Weighted clusters for the spin-1/2 Heisenberg model on the J₁–J₂ triangular lattice, J = (1, 0.6)

Spins 1/2 sit on the infinite J₁–J₂ triangular lattice. Its 2D cell has one site (A), and A(1,0) is A shifted by (1,0) cells. Each cell's six bonds form two symmetry classes:
class 1, J₁ = 1: A–A(1,0), A–A(0,1), A–A(1,−1) (first neighbours, making a connected net)
class 2, J₂ = 0.6: A–A(1,1), A–A(2,−1), A–A(1,−2) (second neighbours, making separate nets)
H = Σ J Sᵢ·Sⱼ counts each bond once, with ħ = 1. Bound the ground-state energy per site, e.

Bounds are rounded outwards (lower ones down, upper ones up), and a tiny safety margin can shift even round values. Gaps and percentages come from the printed numbers.

Let c₁, c₂ be the means of ⟨S·S⟩ over each class. Then e = 3c₁ + 1.8 c₂. Adding angular momenta shows 3c₂ ≥ −3/4 on a triangle (A, A(1,1), A(−1,2)) and 12c₁ + 6c₂ ≥ −3 on a complete multipartite graph of 1 + 2 + 2 + 2 sites (A, A(1,0), A(−1,0), A(0,1), A(0,−1), A(1,−1), A(−1,1)). Multiplying by 0.1 and 0.25 and summing gives e ≥ −0.8250.

Any state bounds e from above. These repeat a unit along the given cell vectors, perhaps with commuting or disjoint gates on top, so that interval arithmetic can evaluate them on the infinite lattice.
optimized unit | repeated by | e ≤
two unentangled spins | (1,0) (1,−2) | −0.4 + 10⁻⁶
two spins with 12 commuting gates exp(−iθSᶻSᶻ), one a bond, in local axes | (1,0) (1,−2) | −0.5355
one 16-site cluster | (4,−4) (2,2) | −0.5254
one 16-site cluster joined by three 4-site gates | (4,−4) (2,2) | −0.5500

For Anderson's cluster bound, spread one cell's total couplings, 3 for c₁ and 1.8 for c₂, over the matching terms in a cluster, to make an operator W. Averaged over its symmetry copies, ⟨W⟩ = e in the ground state, so e ≥ λ for its lowest eigenvalue λ. The weights can be tuned, and other terms added with weights that cancel over equivalent places, since neither changes that average. These are six of 50 clusters tried with tuned weights, each the best trade-off of bound and simplicity in its size range, except V, picked as a weaker contrast:
I, A with four of its twelve neighbours: A, A(−1,0), A(0,−1), A(−1,1), A(1,0)
II, a class-1 triangle with five of its 18 neighbours: A, A(1,0), A(0,1), A(−1,1), A(1,1), A(1,−1), A(2,0), A(2,−1)
III, A with ten of its twelve neighbours: A, A(−1,0), A(0,−1), A(−1,1), A(1,0), A(0,1), A(1,−1), A(−1,−1), A(−2,1), A(1,−2), A(−1,2)
IV, A with its twelve neighbours: A, A(1,0), A(−1,0), A(0,1), A(0,−1), A(1,−1), A(−1,1), A(1,1), A(−1,−1), A(2,−1), A(−2,1), A(1,−2), A(−1,2)
V, a tetrahedron with nine of its 21 neighbours: A, A(1,0), A(0,−1), A(−1,1), A(−2,0), A(0,2), A(2,−2), A(1,1), A(−1,−1), A(2,−1), A(−2,1), A(1,−2), A(−1,2)
VI, A with its twelve neighbours and one further site: A, A(−1,0), A(0,−1), A(−1,1), A(1,0), A(0,1), A(1,−1), A(−2,0), A(−1,−1), A(−2,1), A(1,−2), A(−1,2), A(1,1), A(2,−1)

The table has certified lower bounds on e, with the number of free weights in brackets. The gap is from a row's best bound to the best trial state's energy, relative to that energy's magnitude, 0.5500.
cluster | sites | bonds by class | equal weights | tuned weights | added pair terms | added four-site terms | gap | seconds
I | 5 | 6+3 | −0.9501 | −0.9404 (4) | none free | −0.9378 (5) | 71% | <0.1
II | 8 | 14+7 | −0.9432 | −0.7914 (10) | −0.7827 (12) | −0.7439 (75) | 35% | 0.3
III | 11 | 20+13 | −0.8258 | −0.6799 (17) | −0.6756 (25) | not run | 23% | 0.6
IV | 13 | 24+18 | −0.7668 | −0.6425 (4) | −0.6423 (5) | −0.6279 (51) | 14% | 6
V | 13 | 15+21 | −0.9924 | −0.9029 (6) | −0.9007 (10) | not run | 64% | 2
VI | 14 | 27+20 | −0.7754 | −0.6419 (25) | −0.6313 (44) | not run | 15% | 8
On IV, tuned weights close 57% of the gap from −0.7668, added pair terms 0.092% and added four-site terms 6.6%. The 11 sites of III beat the 13 of V by 0.2251.

Number the sites of IV from 1 to 13. Each row's terms share its weight evenly.
for | terms | equal weight | mean in a ground state of that W | tuned weight
c₁ | 1–2, 1–3, 1–4, 1–5, 1–6, 1–7 | 0.75 | −0.065 | 1.75
c₁ | 2–4, 2–6, 3–5, 3–7, 4–7, 5–6 | 0.75 | −0.196 | 0.52
c₁ | 2–8, 2–10, 3–9, 3–11, 4–8, 4–13, 5–9, 5–12, 6–10, 6–12, 7–11, 7–13 | 1.5 | −0.174 | 0.73
c₂ | 1–8, 1–9, 1–10, 1–11, 1–12, 1–13 | 0.6 | −0.101 | 1.18
c₂ | 2–5, 2–7, 3–4, 3–6, 4–6, 5–7 | 0.6 | −0.172 | 0.4
c₂ | 8–10, 8–13, 9–11, 9–12, 10–12, 11–13 | 0.6 | −0.244 | 0.22
Equal weights let c₁ be −0.196 on 2–4 but −0.065 on the equivalent 1–2. Tuning gives these two terms the weights 0.087 and 0.29, and both means become −0.138 in a mixture of the tuned W's lowest states. For total Sᶻ = 1/2, 3/2, 5/2, 7/2, 9/2, W's lowest levels are −0.6427, −0.6427, −0.6417, −0.6219, −0.5402, and no other sector goes below the least of them. With these rounded weights, interval Cholesky factorization proves W ≥ −0.6427, so e ≥ −0.6427. The table's −0.6425 comes from a separate certificate, with the weights tuned to seven decimals.

The best lower bound is the table's entry for IV with added four-site terms, whose certificate isn't printed. So −0.6279 ≤ e ≤ −0.5500, which is 0.1500 to 0.2279 below the unentangled state's −0.4. Diagonalizing 18 sites with periods (5,−3) (1,3) gives an uncertified −0.6088.
uncertified mean | optimum of cluster IV | best trial state | difference × coefficient in e
c₁ | −0.1377 | −0.1366 | 0.0033
c₂ | −0.1193 | −0.0778 | 0.0747
The last column adds up to 0.0780, which differs from cluster IV's gap of 0.0779 owing to rounding.

Retuning cluster IV, without added terms, at other values of J₂ gives these bounds, beside its uncertified means:
J₂ | e ≥ | c₁ | c₂
0.2 | −0.5559 | −0.19 | 0.01
0.4 | −0.5794 | −0.16 | −0.08
0.8 | −0.7270 | −0.12 | −0.15
1 | −0.8236 | −0.11 | −0.17
1.4 | −1.0371 | −0.09 | −0.19
Used as a trial state at another J₂, the original ground state has energy e + (3c₂)(J₂ − 0.6), which can't be below that row's bound. Since e ≤ −0.5500, J₂ = 1.4 gives c₂ ≥ (−1.0371 + 0.5500)/2.4 ≥ −0.203 and J₂ = 0.2 gives c₂ ≤ (−0.5559 + 0.5500)/(−1.2) ≤ 0.005.